A one-dimensional cluster ABC with contact forces

The real line holds one particle A of mass 3, one particle B of mass 1 and one particle C of mass 4. H = Σpᵢ²/2mᵢ + Σgᵢⱼδ(xᵢ − xⱼ) over three pairs (ħ = 1), where g(AB) = −1, g(AC) = −2 and g(BC) = 0. Is ABC stable, and where is the bottom E of its spectrum?

Decimal bounds, including those on the margin of stability, are rounded outwards (lower ones down, upper ones up). Percentages come from the printed bounds.

A pair of reduced mass μ has the cusp exp(−κ|x|), with κ = −μg: κ(AB) = 1 × 3/4 = 3/4, κ(AC) = 2 × 12/7 = 24/7 and κ(BC) = 0 × 4/5 = 0. So AB is bound at −½ × 3/4 × 1 = −3/8 and AC is bound at −½ × 24/7 × 2 = −24/7.

Hall–Post: the internal kinetic energy is the sum of the pairs' relative ones with weights (mᵢ + mⱼ)/8, and each weight divides that pair's energy. That gives E ≥ −(3/8)/(1/2) − (24/7)/(7/8) = −915/196 ≥ −4.6684.

Barta: E is at least the least Hψ/ψ of any positive ψ. The product ψ of the three cusps cancels every δ, and decays in each gap at the rate a = Σκ of the pairs spanning it. With vᵢ = −∂ᵢ ln ψ/mᵢ, the three orderings up to reflection have
ordering | a | v | Hψ/ψ = −Σ½mv² | probability
ABC | 117/28, 24/7 | −39/28, 3/4, 6/7 | −4563/1568 − 9/32 − 72/49 = −261/56 | 7/78
ACB | 117/28, 3/4 | −39/28, 6/7, 3/4 | −4563/1568 − 72/49 − 9/32 = −261/56 | 16/39
BAC | 3/4, 24/7 | −3/4, −25/28, 6/7 | −9/32 − 1875/1568 − 72/49 = −165/56 | 1/2
The least value, in ABC and ACB, proves E ≥ −261/56 ≥ −4.6608. The probabilities go as 1/Πa, and averaging gives E ≤ −213/56 ≤ −3.8035.

The v need not be a gradient. Squaring ∂ᵢ + mᵢvᵢ proves E ≥ −max Σ½mv² whenever the separation speeds of two neighbours, before and after their exchange, add up to at least −2g: 2 for AB, 4 for AC and 0 for BC. The optimum rounds to this, with v reversed and negated in mirror images.
ordering | v | Σ½mv²
ABC | −1.27, 0.75, 0.76 | 3.8558
ACB | −1.27, 0.76, 0.75 | 3.8558
BAC | −0.97, −0.99, 0.98 | 3.8614
In ACB, for instance, AC has 2.03 + 1.97 = 4 with CAB and CB has −0.01 + 0.01 = 0 with ABC. Hence E ≥ −3.8614.

For an upper bound, let the rate in a gap depend freely on the two groups that it separates: a = 4 for A–BC, 0.84 for B–AC and 3.7 for C–AB.
ordering | probability, rounded to sum to 1 | v | Σ½mv² | contacts Σga
ABC | 0.0984 | −4/3, 0.3, 0.925 | 4.423 | −4
ACB | 0.4332 | −4/3, 0.79, 0.84 | 4.268 | −8
BAC | 0.4684 | −0.84, −143/150, 0.925 | 3.427 | −0.84 − 7.4 = −8.24
The unrounded entries give E ≤ −3.8296, and sums of 3, 8 and 24 such functions give −3.8356, −3.8413 and −3.8418 (0.32 s).

Against E ≤ −3.8418, relative gaps are 22% for Hall–Post, 21% for Barta and 0.43% for the unrounded v, whose bound is −3.8583 (5 ms). Uncertified, the optimum's multipliers (and the trial state) give probability 0.437 (0.456) to BAC, 0.452 (0.442) to ACB and 0.111 (0.102) to ABC, while ⟨δ⟩ is 0.85 (0.81) for AB, 3.44 (3.44) for AC and 0.68 (0.70) for BC.

Thresholds are −24/7 for B + AC, −3/8 for C + AB and 0 for A + BC. So ABC is stable, by at least 0.4132 and at most 0.4298, against B + AC.